Foreseeing from small pieces where a 2-RDM bound needs help: one Si=Si bond and two Si–H σ bonds of disilene with its H3–Si1–Si2–H5 dihedral at 180°

Disilene (H₄Si₂, SMILES [SiH2]=[SiH2], with its heavy atoms numbered from the left), with its H3–Si1–Si2–H5 dihedral at 180°. Bond lengths in Å: Si1–Si2 2.20; Si1–H4, Si2–H5 1.47. We keep 8 electrons in 8 localized RHF/def2-SVP orbitals, and freeze the other 24. Filled in the mean field: 1 = σ(Si1–Si2), 2 = σ(Si1–H4), 3 = σ(Si2–H5), 4 = π(Si1–Si2). Empty: 5 = π*(Si1–Si2), 6 = σ*(Si1–Si2), 7 = σ*(Si1–H4), 8 = σ*(Si2–H5).

H = Σ h_pq E_pq + ½ Σ (pq|rs)(E_pq E_rs − δ_qr E_ps), where E_pq = a_p†a_q + b_p†b_q, and a and b annihilate up and down electrons. Our bounds are for this finite model, defined by these rounded integrals, with h_pq = h_qp, (pq|rs) = (qp|rs) = (rs|pq) and all others zero. Repulsion integrals under 12 were replaced by their mean field. All energies are in millihartree.
h11 = −2764, h22 = −2444, h33 = −2444, h44 = −2173, h55 = −2016, h66 = −2009, h77 = −1829, h88 = −1829, h12 = −96, h13 = −96, h15 = −71, h17 = −70, h18 = −70, h23 = 5, h24 = 51, h25 = −18, h26 = −83, h27 = −86, h34 = −51, h35 = −18, h36 = 83, h38 = −86, h46 = 78, h47 = 37, h48 = −37, h57 = 54, h58 = 54, h67 = −65, h68 = 65, h78 = −43
(11|11) = 491, (11|22) = 262, (11|33) = 262, (11|44) = 335, (11|55) = 311, (11|66) = 387, (11|77) = 288, (11|88) = 288, (22|22) = 580, (22|33) = 156, (22|44) = 236, (22|55) = 248, (22|66) = 265, (22|77) = 494, (22|88) = 162, (33|33) = 580, (33|44) = 236, (33|55) = 248, (33|66) = 265, (33|77) = 162, (33|88) = 494, (44|44) = 309, (44|55) = 294, (44|66) = 296, (44|77) = 252, (44|88) = 252, (55|55) = 299, (55|66) = 294, (55|77) = 258, (55|88) = 258, (66|66) = 348, (66|77) = 278, (66|88) = 278, (77|77) = 469, (77|88) = 171, (88|88) = 469
(14|14) = 55, (15|15) = 21, (16|16) = 65, (17|17) = 18, (18|18) = 18, (25|25) = 12, (26|26) = 14, (27|27) = 115, (35|35) = 12, (36|36) = 14, (38|38) = 115, (45|45) = 88, (46|46) = 19, (47|47) = 13, (48|48) = 13, (56|56) = 28, (57|57) = 14, (58|58) = 14, (67|67) = 17, (68|68) = 17
(11|15) = 30, (11|26) = 24, (11|27) = 43, (11|36) = −24, (11|38) = 43, (11|46) = −38, (22|12) = 20, (22|14) = −13, (22|16) = 44, (22|17) = 35, (22|24) = −15, (22|25) = 18, (22|27) = −85, (22|36) = −17, (22|38) = 12, (22|45) = 64, (22|47) = −19, (22|56) = 34, (22|57) = −13, (22|67) = 17, (33|13) = 20, (33|14) = 13, (33|16) = −44, (33|18) = 35, (33|26) = 17, (33|27) = 12, (33|34) = 15, (33|35) = 18, (33|38) = −85, (33|45) = −64, (33|48) = 19, (33|56) = −34, (33|58) = −13, (33|68) = −17, (44|27) = 31, (44|38) = 31, (44|46) = −25, (55|27) = 31, (55|38) = 31, (66|15) = 19, (66|26) = 15, (66|27) = 36, (66|36) = −15, (66|38) = 36, (66|46) = −20, (77|12) = 13, (77|14) = −21, (77|16) = 48, (77|17) = 22, (77|25) = 12, (77|27) = −68, (77|36) = −18, (77|38) = 15, (77|45) = 66, (77|56) = 29, (88|13) = 13, (88|14) = 21, (88|16) = −48, (88|18) = 22, (88|26) = 18, (88|27) = 15, (88|35) = 12, (88|38) = −68, (88|45) = −66, (88|56) = −29
(14|16) = −24, (14|45) = −41, (14|56) = 14, (16|45) = 46, (16|56) = 17, (17|67) = 12, (18|68) = −12, (27|45) = 12, (38|45) = −12, (45|56) = 19

We want to raise a lower bound on the energy E of the lowest singlet. In a large molecule, trying every condition would be too slow. Can small pieces of it, as in the method of increments, tell us which to add? The variational 2-RDM (two-electron reduced density matrix) lower bound, or bootstrap, is a semidefinite program. Its unknowns are the one- and two-body moments (expectation values), and it minimizes ⟨H⟩ under conditions that the true state meets. The moments that it finds, the minimizer, need not be those of any state. They can be taken real, and averaged over spin rotations. We start with the sum rules ⟨N⟩ = 8, ⟨E_pq N⟩ = 8⟨E_pq⟩ and ⟨S²⟩ = 0, and with ⟨O†O⟩ ≥ 0 for every O that removes two electrons (the P condition), adds two (Q) or moves one (G). At each step we try several further conditions, and keep the cheapest that gains at least nine tenths as much as the best.

For orbital 1, say, α1 = a1†a1, β1 = b1†b1, α1′ = 1 − α1, n1 = E11, m1 = 2 − n1, S1 is its spin, and z1 and d1 project on zero and double occupation. A configuration lists the number of electrons in each orbital. The upper bound comes from a trial state, here the lowest singlet eigenvector, at −11908.547. Its main configurations, with their weights rounded down, are 22220000 90.7%, 22202000 5.7%, 20220020 0.78%, 22020002 0.78%, 12211100 0.63%, 12221000 0.24%. Numbers are computed in floating point unless they are called proved. Proved bounds are rounded outwards. Unproved energies and gains can be off by 1 in their last digit, as we round them so that they add up. Working uses the printed numbers, an expectation value given without working uses the unrounded moments, and a 0 may be a small number rounded.

We group each empty orbital with the filled one with which it has the largest exchange integral (pq|pq), which gives {1,6}, {2,7}, {3,8} and {4,5}. A piece is a few of these groups, with the other orbitals frozen at their mean-field occupations. P, Q and G are exact for two electrons or two holes, so the error starts with pairs of groups. We compare them with the lowest singlet of each such piece that has two to four empty orbitals.
piece | filled orbitals | largest integral that excites both | gap
{1,2,6,7} | σ(Si1–Si2) and σ(Si1–H4) | none | 0.197
{1,3,6,8} | σ(Si1–Si2) and σ(Si2–H5) | none | 0.197
{1,4,5,6} | σ(Si1–Si2) and π(Si1–Si2) | (16|45) = 46 | 0.850
{2,3,7,8} | σ(Si1–H4) and σ(Si2–H5) | none | 0.002
{2,4,5,7} | σ(Si1–H4) and π(Si1–Si2) | (27|45) = 12 | 0.516
{3,4,5,8} | σ(Si2–H5) and π(Si1–Si2) | (38|45) = −12 | 0.516
If these errors simply added, the whole bound's would be 2.278.

Step 1. P, Q and G give −11912.727, which leaves a gap of 4.180. We show a few of the moments, rounded, in units of 10⁻⁴. We mostly pick ones that differ a lot from the trial state's, or that a test below depends on.
moment | meaning | trial state | minimizer
m1n6 | holes in σ(Si1–Si2) times electrons in σ*(Si1–Si2) | 176 | 259
n5n6 | electrons in π*(Si1–Si2) times electrons in σ*(Si1–Si2) | 84 | 183
n6n7 | electrons in σ*(Si1–Si2) times electrons in σ*(Si1–H4) | 4 | 145
n6n8 | electrons in σ*(Si1–Si2) times electrons in σ*(Si2–H5) | 4 | 145
E61² | a pair from σ(Si1–Si2) to σ*(Si1–Si2) | −1009 | −1198
E86² | a pair from σ*(Si1–Si2) to σ*(Si2–H5) | 28 | 74
E61E54 | electrons from σ(Si1–Si2) to σ*(Si1–Si2) and from π(Si1–Si2) to π*(Si1–Si2) | −1546 | −1735
Against the trial state, the minimizer changes the terms of H that move no electrons by +7.58. Among the others, it saves most on moving two electrons from σ(Si1–Si2) and π(Si1–Si2) to π*(Si1–Si2) and σ*(Si1–Si2) (−1.74), then a pair from σ(Si1–Si2) to σ*(Si1–Si2) (−1.23), then an electron from π(Si1–Si2) to σ*(Si1–Si2) (−0.57).
With K = n5 + n6 + n7 + n8 electrons excited, ⟨K(K − 1)⟩/⟨K⟩ would be 1 for double excitations alone. It is 1.06 in the trial state and 1.68 in the minimizer, whose excitations come in larger bunches.

To find the numbered tests, we scan thousands of simple inequalities at the minimizer, and pick a few that it breaks, favouring short ones with a large estimated gain.

Erdahl's T2 condition is ⟨O†O + OO†⟩ ≥ 0 for any sum O of products of a creator followed by two annihilators. The three-body terms cancel.
(1) This tests the amplitude for moving an electron from σ(Si1–Si2) to π*(Si1–Si2) with the T2 operators u = b5†a1a6, v = b4†a4a6 and w = b6†a1a5, writing (u,v) for ⟨u†v + vu†⟩.
(u,u) = ⟨α1β5′α6 + α1′β5α6′⟩ = ⟨½ n6 + ¼ m1n5 − ¼ m1n6 − ¼ n5n6 + ⅓ S1·S5 + ⅓ S1·S6 + ⅓ S5·S6⟩ = ½(189) + ¼(194) − ¼(259) − ¼(183) + ⅓(0) + ⅓(−53) + ⅓(−24) ≈ 6.8
(v,v) = ⟨α4β4′α6 + α4′β4α6′⟩ = ⟨½ m4 − z4 + ⅔ S4·S6⟩ = ½(1343) − 612 + ⅔(8) ≈ 65
(w,w) = ⟨α1α5β6′ + α1′α5′β6⟩ = ⟨½ n5 − ¼ m1n5 + ¼ m1n6 − ¼ n5n6 + ⅓ S1·S5 + ⅓ S1·S6 + ⅓ S5·S6⟩ = ½(1401) − ¼(194) + ¼(259) − ¼(183) + ⅓(0) + ⅓(−53) + ⅓(−24) ≈ 645
(u,v) = ⟨−a4†b5†b4a1⟩ = ⟨⅙ E51m4 − ⅓ E54E41⟩ = ⅙(11) − ⅓(94) = −29.5
(u,w) = ⟨−a6†b6†b5a5⟩ = ⟨−½ E65²⟩ = −½(124) = −62
(v,w) = 0
For O = 12u + 5v + w, (O,O) = 144(6.8) + 25(65) + 645 + 120(−29.5) + 24(−62) + 10(0) ≈ −1779, which is impossible. The trial state gives 1004.

(2) This tests the amplitude for moving a pair from σ*(Si1–Si2) to σ*(Si2–H5) with the T2 operators u = E63a8, v = E68a3 and w = E83a6.
(u,u) = ⟨n8 + ½ m3n6 − ½ m3n8 − ½ n6n8 − 2 S3·S6⟩ = 209 + ½(152) − ½(400) − ½(145) − 2(3) = 6.5
(v,v) = ⟨n8 + ½ m3n6 − ½ m3n8 − ½ n6n8 − 2 S6·S8⟩ = 209 + ½(152) − ½(400) − ½(145) − 2(−1) = 14.5
(w,w) = ⟨n6 − ½ m3n6 + ½ m3n8 − ½ n6n8 − 2 S3·S8⟩ = 189 − ½(152) + ½(400) − ½(145) − 2(1) = 238.5
(u,v) = ⟨−½ n8 − ¼ m3n6 + ¼ m3n8 + ¼ n6n8 + S3·S6 − S3·S8 + S6·S8⟩ = −½(209) − ¼(152) + ¼(400) + ¼(145) + 3 − 1 + (−1) = −5.25
(u,w) = ⟨−½ E86²⟩ = −½(74) = −37
(v,w) = ⟨−½ E86²⟩ = −½(74) = −37
For O = 7u + 6v + 2w, (O,O) = 49(6.5) + 36(14.5) + 4(238.5) + 84(−5.25) + 28(−37) + 24(−37) = −570.5, which is impossible. The trial state gives 1140.

T1 is like T2, but for products of three annihilators. Braces limit O to some orbitals. Doublet or quartet limits O to that spin. We can ask that a few orbitals have a positive reduced density matrix, with only the electron numbers and spins that the other orbitals can complete. Its higher moments are new unknowns, shared with any other condition on those orbitals.
A condition's cost is its number of Lagrange multipliers: one for an equation or inequality, and r(r + 1)/2 for each spin block with r rows, which makes 6304 for P, Q and G. Its gain is the rise in the bound when we add it and solve again. Its gain in its piece is defined in the same way, for the piece made of its own orbitals, with the conditions kept so far that lie there.
condition | cost | gain in its piece | gain
T1 on {1,4,5,6} | 220 | 0.655 | 0.439
T1 on {2,3,7,8} | 220 | 0.000 | 0.002
T1 on {3,4,5,8} | 220 | 0.507 | 0.256
quartet T2 on {1,3,6,8} | 300 | 0.196 | 0.156
quartet T2 on {2,4,5,7} | 300 | 0.507 | 0.226
density matrix of {1,2,6,7} | 945 | 0.197 | 0.580
We keep the density matrix of {1,2,6,7}, and the gap falls to 3.600.

Step 2.
moment | meaning | trial state | minimizer
m1m3 | holes in σ(Si1–Si2) times holes in σ(Si2–H5) | 4 | 136
m2n5 | holes in σ(Si1–H4) times electrons in π*(Si1–Si2) | 52 | 215
m3n8 | holes in σ(Si2–H5) times electrons in σ*(Si2–H5) | 353 | 402
n6n8 | electrons in σ*(Si1–Si2) times electrons in σ*(Si2–H5) | 4 | 137
E61E54 | electrons from σ(Si1–Si2) to σ*(Si1–Si2) and from π(Si1–Si2) to π*(Si1–Si2) | −1546 | −1703
⟨K(K − 1)⟩/⟨K⟩ is 1.56, against 1.06 in the trial state.

The negative eigenvalues of the whole T1 matrix, over spin orbitals, add up to −1875 in those units, with most weight on products of the orbitals 146 (5%), 456 (5%), 145 (5%) and 257 (4%). Those of T2 add up to −9116, led by 5†45 (2%), 4†45 (2%), 5†46 (2%) and 6†45 (2%).

(3) This tests the amplitude for moving a pair from σ*(Si1–Si2) to σ*(Si2–H5) with the T2 operators u = E63a8, v = E83a6 and w = E86a3.
(u,u) = ⟨n8 + ½ m3n6 − ½ m3n8 − ½ n6n8 − 2 S3·S6⟩ = 4
(v,v) = ⟨n6 − ½ m3n6 + ½ m3n8 − ½ n6n8 − 2 S3·S8⟩ = 243
(w,w) = ⟨n6 − ½ m3n6 + ½ m3n8 − ½ n6n8 − 2 S6·S8⟩ = 246
(u,v) = ⟨−½ E86²⟩ = −37
(u,w) = ⟨−½ E86²⟩ = −37
(v,w) = ⟨−½ n6 + ¼ m3n6 − ¼ m3n8 + ¼ n6n8 − S3·S6 + S3·S8 + S6·S8⟩ = −126
For O = 4u + v + w, (O,O) = 16(4) + 243 + 246 + 8(−37) + 8(−37) + 2(−126) = −291, which is impossible. The trial state gives 289.

(4) This tests the amplitude for moving a pair from σ(Si1–Si2) to σ(Si2–H5) with the T2 operators u = b1†a3a8, v = b8†a3a8 and w = b3†a1a8.
(u,u) = ⟨β1′α3α8 + β1α3′α8′⟩ = ⟨½ m3 − ¼ m1m3 + ¼ m1n8 − ¼ m3n8 + ⅓ S1·S3 + ⅓ S1·S8 + ⅓ S3·S8⟩ = ½(232) − ¼(136) + ¼(138) − ¼(402) + ⅓(−6) + ⅓(0) + ⅓(1) ≈ 14.3
(v,v) = ⟨α3α8β8′ + α3′α8′β8⟩ = ⟨½ n8 − d8 + ⅔ S3·S8⟩ = ½(210) − 100 + ⅔(1) ≈ 5.7
(w,w) = ⟨α1β3′α8 + α1′β3α8′⟩ = ⟨½ m1 − ¼ m1m3 − ¼ m1n8 + ¼ m3n8 + ⅓ S1·S3 + ⅓ S1·S8 + ⅓ S3·S8⟩ = ½(199) − ¼(136) − ¼(138) + ¼(402) + ⅓(−6) + ⅓(0) + ⅓(1) ≈ 130
(u,v) = ⟨b8†b1α3′ − b8†b1α8⟩ = ⟨−½ E81n8 + ⅓ E81m3 − ⅙ E83E31⟩ = −½(2) + ⅓(38) − ⅙(7) = 10.5
(u,w) = ⟨−a3†b3†b1a1⟩ = ⟨−½ E31²⟩ = −½(71) = −35.5
(v,w) = ⟨−a1†b8†b3a3⟩ = ⟨−½ E13E83⟩ = −½(−9) = 4.5
For O = 3u − 3v + w, (O,O) = 9(14.3) + 9(5.7) + 130 − 18(10.5) + 6(−35.5) − 6(4.5) = −119, which is impossible. The trial state gives 160.

T2′ extends T2 by letting each of its two squares add its own single annihilators, on any of the same orbitals, to O.
condition | cost | gain in its piece | gain
T1 on {1,4,5,6} | 220 | 0.655 | 0.382
T1 on {2,4,5,7} | 220 | 0.507 | 0.155
quartet T2 on {3,4,5,8} | 300 | 0.507 | 0.220
density matrix of {1,4,5,6} | 945 | 0.850 | 0.724
density matrix of {2,3,7,8} | 945 | 0.002 | 0.096
T1 on {1,2,4,5,6,7} | 2695 | 1.255 | 1.076
T2′ on {1,2,6,7} | 2928 | 0.000 | 0.000
T2′ on {1,3,6,8} | 2928 | 0.197 | 0.323
We keep T1 on {1,2,4,5,6,7}, and the gap falls to 2.524.

Step 3.
moment | meaning | trial state | minimizer
m3m4 | holes in σ(Si2–H5) times holes in π(Si1–Si2) | 34 | 184
m3n5 | holes in σ(Si2–H5) times electrons in π*(Si1–Si2) | 52 | 214
E43² | a pair from σ(Si2–H5) to π(Si1–Si2) | 77 | 187
E54² | a pair from π(Si1–Si2) to π*(Si1–Si2) | −4663 | −4730
E61E54 | electrons from σ(Si1–Si2) to σ*(Si1–Si2) and from π(Si1–Si2) to π*(Si1–Si2) | −1546 | −1666
⟨K(K − 1)⟩/⟨K⟩ is 1.42, against 1.06 in the trial state.

(5) This tests the amplitude for moving a pair from σ(Si2–H5) to π(Si1–Si2) with the T2 operators u = b8†a5a8, v = b4†a3a8 and w = b3†a4a8.
(u,u) = ⟨α5α8β8′ + α5′α8′β8⟩ = ⟨½ n8 − d8 + ⅔ S5·S8⟩ = ½(210) − 100 + ⅔(−6) = 1
(v,v) = ⟨α3β4′α8 + α3′β4α8′⟩ = ⟨½ m3 − ¼ m3m4 − ¼ m3n8 + ¼ m4n8 + ⅓ S3·S4 + ⅓ S3·S8 + ⅓ S4·S8⟩ = ½(234) − ¼(184) − ¼(401) + ¼(179) + ⅓(−13) + ⅓(1) + ⅓(−1) ≈ 11.2
(w,w) = ⟨β3′α4α8 + β3α4′α8′⟩ = ⟨½ m4 − ¼ m3m4 + ¼ m3n8 − ¼ m4n8 + ⅓ S3·S4 + ⅓ S3·S8 + ⅓ S4·S8⟩ = ½(1346) − ¼(184) + ¼(401) − ¼(179) + ⅓(−13) + ⅓(1) + ⅓(−1) ≈ 678
(u,v) = ⟨−a3†b8†b4a5⟩ = ⟨−⅙ E34E85 − ⅓ E84E35⟩ = −⅙(−15) − ⅓(16) ≈ −2.8
(u,w) = ⟨−a4†b8†b3a5⟩ = ⟨−⅙ E43E85 − ⅓ E83E45⟩ = −⅙(−64) − ⅓(−155) ≈ 62
(v,w) = ⟨−a4†b4†b3a3⟩ = ⟨−½ E43²⟩ = −½(187) = −93.5
For O = 6u − 4v − w, (O,O) = 36(1) + 16(11.2) + 678 − 48(−2.8) − 12(62) + 8(−93.5) ≈ −464, which is impossible. The trial state gives 365.

From here on, if no candidate gains much, we also try T2′ on one or two pieces of three groups, which we pick by an estimate on the whole molecule.
condition | cost | gain in its piece | gain
T1 on {1,2,6,7} | 220 | 0.000 | 0.000
T1 on {2,3,7,8} | 220 | 0.000 | 0.001
quartet T2 on {1,4,5,6} | 300 | 0.655 | 0.009
quartet T2 on {2,4,5,7} | 300 | 0.507 | 0.000
density matrix of {1,3,6,8} | 945 | 0.197 | 0.504
density matrix of {1,4,5,6} | 945 | 0.850 | 0.154
density matrix of {3,4,5,8} | 945 | 0.516 | 0.399
T1 on {2,3,4,5,7,8} | 2695 | 1.007 | 0.277
quartet T2 on {1,2,3,6,7,8} | 4095 | 0.247 | 0.161
We keep the density matrix of {1,3,6,8}, and the gap falls to 2.020.

Step 4. The unit is now 10⁻⁵.
moment | meaning | trial state | minimizer
d8 | σ*(Si2–H5) doubly occupied | 885 | 963
m3m4 | holes in σ(Si2–H5) times holes in π(Si1–Si2) | 338 | 1741
m3n5 | holes in σ(Si2–H5) times electrons in π*(Si1–Si2) | 523 | 2132
E87 | an electron from σ*(Si1–H4) to σ*(Si2–H5) | 139 | 357
E54² | a pair from π(Si1–Si2) to π*(Si1–Si2) | −46634 | −47656
Against the trial state, the minimizer changes the terms of H that move no electrons by +5.07. Among the others, it saves most on moving a pair from π(Si1–Si2) to π*(Si1–Si2) (−0.90), then two electrons from σ(Si1–Si2) and π(Si1–Si2) to π*(Si1–Si2) and σ*(Si1–Si2) (−0.78), then an electron from σ(Si2–H5) to π(Si1–Si2) (−0.44).
⟨K(K − 1)⟩/⟨K⟩ is 1.31, against 1.06 in the trial state.

The negative eigenvalues of T1 add up to −8872, led by 345 (6%), 358 (6%), 348 (5%) and 458 (5%). Those of T2 add up to −41771, led by 5†45 (3%), 4†45 (3%), 4†38 (3%) and 5†38 (2%).

(6) This tests the amplitude for moving an electron from σ*(Si1–H4) to σ*(Si2–H5) with the T2 operators u = b7†a7a8 and v = b8†a7a8.
(u,u) = ⟨α7β7′α8 + α7′β7α8′⟩ = ⟨½ n7 − d7 + ⅔ S7·S8⟩ = ½(1954) − 917 + ⅔(−16) ≈ 49
(v,v) = ⟨α7α8β8′ + α7′α8′β8⟩ = ⟨½ n8 − d8 + ⅔ S7·S8⟩ = ½(2072) − 963 + ⅔(−16) ≈ 62
(u,v) = ⟨b8†b7 − b8†b7α7 − b8†b7α8⟩ = ⟨½ E87 − ½ E87n8 − ½ n7E87⟩ = ½(357) − ½(89) − ½(73) = 97.5
For O = u − v, (O,O) = 49 + 62 − 2(97.5) = −84, which is impossible. The trial state gives 44.

condition | cost | gain in its piece | gain
T1 on {1,3,6,8} | 220 | 0.000 | 0.000
T1 on {1,4,5,6} | 220 | 0.655 | 0.000
T1 on {2,4,5,7} | 220 | 0.507 | 0.000
density matrix of {2,3,7,8} | 945 | 0.002 | 0.048
density matrix of {3,4,5,8} | 945 | 0.516 | 0.281
T2′ on {3,4,5,8} | 2928 | 0.516 | 0.176
quartet T2 on {1,2,3,6,7,8} | 4095 | 0.020 | 0.028
T2′ on {1,3,4,5,6,8} | 30201 | 1.687 | 1.099
We keep T2′ on {1,3,4,5,6,8}, and the gap falls to 0.921.

Step 5. The unit is now 10⁻⁴.
moment | meaning | trial state | minimizer
m2n5 | holes in σ(Si1–H4) times electrons in π*(Si1–Si2) | 52 | 108
m2n7 | holes in σ(Si1–H4) times electrons in σ*(Si1–H4) | 353 | 367
n5n7 | electrons in π*(Si1–Si2) times electrons in σ*(Si1–H4) | 30 | 79
E87 | an electron from σ*(Si1–H4) to σ*(Si2–H5) | 14 | 38
E61E54 | electrons from σ(Si1–Si2) to σ*(Si1–Si2) and from π(Si1–Si2) to π*(Si1–Si2) | −1546 | −1590

(7) This tests the amplitude for moving an electron from σ*(Si1–H4) to σ*(Si2–H5) with the T2 operators u = b8†a2a7 and v = b8†a2a8.
(u,u) = ⟨α2α7β8′ + α2′α7′β8⟩ = ⟨½ n7 − ¼ m2n7 + ¼ m2n8 − ¼ n7n8 + ⅓ S2·S7 + ⅓ S2·S8 + ⅓ S7·S8⟩ = ½(198) − ¼(367) + ¼(11) − ¼(8) + ⅓(−2) + ⅓(0) + ⅓(−2) ≈ 6.7
(v,v) = ⟨α2α8β8′ + α2′α8′β8⟩ = ⟨½ n8 − d8 + ⅔ S2·S8⟩ = ½(191) − 90 + ⅔(0) = 5.5
(u,v) = ⟨a8†a7 − a8†a7α2′ − a8†a7β8⟩ = ⟨½ E87 − ½ E87n8 − ⅙ E87m2 − ⅙ E82E27⟩ = ½(38) − ½(9) − ⅙(12) − ⅙(8) ≈ 11.2
For O = u − v, (O,O) = 6.7 + 5.5 − 2(11.2) = −10.2, which is impossible. The trial state gives 4.3.

condition | cost | gain in its piece | gain
T1 on {2,4,5,7} | 220 | 0.507 | 0.000
quartet T2 on {1,2,6,7} | 300 | 0.000 | 0.000
quartet T2 on {2,3,7,8} | 300 | 0.000 | 0.029
quartet T2 on {3,4,5,8} | 300 | 0.507 | 0.000
density matrix of {3,4,5,8} | 945 | 0.516 | 0.000
T1 on {1,3,4,5,6,8} | 2695 | 0.000 | 0.000
T2′ on {1,3,6,8} | 2928 | 0.000 | 0.000
T2′ on {1,4,5,6} | 2928 | 0.850 | 0.000
T2′ on {1,2,3,6,7,8} | 30201 | 0.037 | 0.061
T2′ on {1,2,4,5,6,7} | 30201 | 0.432 | 0.309
T2′ on {2,3,4,5,7,8} | 30201 | 1.093 | 0.085
The last addition has cut the gain of the density matrix of {3,4,5,8} from 0.281 to 0.000. We keep T2′ on {1,2,4,5,6,7}, and the gap falls to 0.612.

At two of the five steps, a condition with the largest gain in its piece also gained most in the whole. These five additions cost 64987. Leaving out each addition in turn would lose 0.000, 0.000, 0.000, 0.804 and 0.309. So T1 on {1,2,4,5,6,7}, for one, could now be dropped. For comparison, P, Q and G would leave 0.969 with all of T1 at a cost of 15792, or 0.072 with all of T2′ at a cost of 164856.

For the conditions that we kept, the Lagrange multipliers write H as a constant plus terms with nonnegative expectation values (a sum-of-squares certificate, too long to print). Rounding them and the trial state, checking in exact arithmetic and rounding the result outwards proves −11909.160 ≤ E ≤ −11908.546.
Evaluating the certificate in the trial state shows where the remaining gap is, rounded so as to add up: 0.022 in P, 0.024 in Q, 0.196 in G, 0.001 in T1 on {1,2,4,5,6,7}, 0.185 in T2′ on {1,3,4,5,6,8} and 0.184 in T2′ on {1,2,4,5,6,7}. The other conditions have under 0.001 each.